Bounds on the strength of the ¹A₁ → ¹B₁ line of GeF⁺

GeF⁺ has a bond of 1.69 Å, with z pointing from Ge to F. Ĥ is the Coulomb Hamiltonian of 10 electrons (30 more are frozen) in 8 orbitals: 8σ² 9σ² 4π⁴ 10σ² of Hartree–Fock (RHF) in cc-pVTZ, and the 3 virtual combinations closest to the STO-3G space. Its rounded integrals define a finite-basis problem, not the continuum one. Energies are in mEh, with totals counted from E(RHF) = −2174.628 Eh. The Fock levels are 8σ −1813 (83% on F), 9σ −997 (68% on F), 4π −894 (94% on F), 10σ −759 (79% on Ge), 5π −198 (95% on Ge) and 11σ 48 (79% on Ge). Percentages are uncertified weights of orbitals on atoms and, below, of vectors in excitations i → a of the RHF determinant (only the largest are listed). The active orbitals are then relaxed to minimize the mean energy of the two states below (CASSCF), and keep their names.

ψ₀ is the lowest of 328 ¹A₁ states and ψ₁ the lowest of 288 ¹B₁ states (in C₂v), ω above it. In the full point group, either may be one component of a degenerate level. Bound T = |⟨ψ₁|Σx|ψ₀⟩|, with the sum over electrons, in bohr, and this component's oscillator strength f = ⅔ωT² (ω in Eh), given sharp floors under the next level of each symmetry. The trial pairs φ₀, φ₁ start from the determinant with RHF's occupations and its best combination of single excitations (rank 0/1), and are improved by configuration interaction up to the given excitation ranks. Bounds are rounded outwards. Widths are taken from the printed bounds; other table entries, intermediate steps and diagnostics use unrounded values.

As an exception, the bounds on f come from the printed ones on T and ω. The sines s₀ and s₁ and the margin e are rounded up, and the percentage after “at least” down.

ψ₁ is 86% 10σ → 5π and 8.5% 9σ → 5π. The second levels, rounded down and proved by untimed Cholesky factorizations, are β = 247 for ¹A₁ (89% 4π → 5π) and 379 for ¹B₁ (73% 9σ → 5π). Filling the highest eigenvalues of x in these orbitals, 1.3, 0.57, 0, 0 and 0, with 10 electrons gives ‖Σx‖ ≤ 3.8.

A trial state with mean energy E and spread σ is within an angle tan θ ≤ σ/(β − E) of its target; call the resulting sines s₀ and s₁. Let t = |⟨φ₁|Σx|φ₀⟩|, and let Δ_j = √(‖Σx φ_j‖² − t²) be the size of whatever else the operator makes of φ_j. Splitting each ψ along and across its φ, Cauchy–Schwarz puts T within e = s₁Δ₀ + s₀Δ₁ + s₀s₁‖Σx‖ of t cos θ₀ cos θ₁.

At rank 4/5, tan θ₀ ≤ 26.49/(247 + 75.81) and tan θ₁ ≤ 8.154/(379 − 180.70), so s₀ = 0.0818 and s₁ = 0.0411. There t = 0.8848, Δ₀ = 1.26 (84% 9σ → 5π and 8.9% 10σ → 5π) and Δ₁ = 1.51 (83% 10σ² → 5π² and 5.3% 9σ 10σ → 5π²). So e = 0.0411×1.26 + 0.0818×1.51 + 0.0818×0.0411×3.8 ≈ 0.19, and T lies between 0.9958×0.8848 − e and 0.8848 + e, in [0.69, 1.08]. Temple's corrections σ²/(β − E) are 2.17 and 0.335, which put ω in [256.1, 258.7] about E₁ − E₀ = 256.50.
trial pair | dimensions | ms | t | Δ₀ | Δ₁ | s₀ | s₁ | T | ω | f
rank 0/1 | 1/4 | 0.4 | 1.111 | 1.34 | 1.51 | 0.872 | 0.971 | [0, 7.0] | [−1470, 1005] | ≤ 33
rank 2/3 | 44/115 | 2 | 0.9092 | 1.27 | 1.50 | 0.338 | 0.438 | [0, 2.6] | [209, 297] | [0, 1.4]
rank 3/4 | 127/220 | 5 | 0.8947 | 1.27 | 1.50 | 0.276 | 0.248 | [0, 1.9] | [241, 282] | [0, 0.68]
rank 4/5 | 251/277 | 7 | 0.8848 | 1.26 | 1.51 | 0.0818 | 0.0411 | [0.69, 1.08] | [256.1, 258.7] | [0.08, 0.21]
rank 5/6 | 309/288 | 8 | 0.8847 | 1.26 | 1.51 | 0.0204 | <10⁻⁷ | [0.853, 0.916] | [256.61, 256.75] | [0.124, 0.144]

At rank 4/5, 66% of e comes from the lower state's angle alone; the upper state is 198 below its β, and the lower one 323. At rank 5/6, where one trial state is all but exact, T's interval, of first order in the errors, is 7.1% of its middle wide, while ω's, of second order, is 0.055%. This space has no diffuse or outer correlating orbitals, so the real line can lie far from the model's. The starting pair gives f = 0.215, at least 49% too high.

Varying Ge–F, with new orbitals, rank 5/6 gives (omitting any geometry where the exact T or ω is too small, or ψ₁ is far from the starting φ₁):
Ge–F | upper state | s₀ | s₁ | T | ω
1.69 Å | 86% 10σ → 5π | 0.0204 | <10⁻⁷ | [0.853, 0.916] | [256.61, 256.75]
2.30 Å | 85% 10σ → 5π | 0.0345 | <10⁻⁷ | [0.124, 0.216] | [112.43, 112.57]
2.70 Å | 80% 10σ → 5π and 15% 10σ² → 5π 11σ | 0.0279 | <10⁻⁷ | [0.005, 0.078] | [42.384, 42.416]

So T falls at each step from 1.69 Å to 2.70 Å. The energy ω falls at each step from 1.69 Å to 2.70 Å.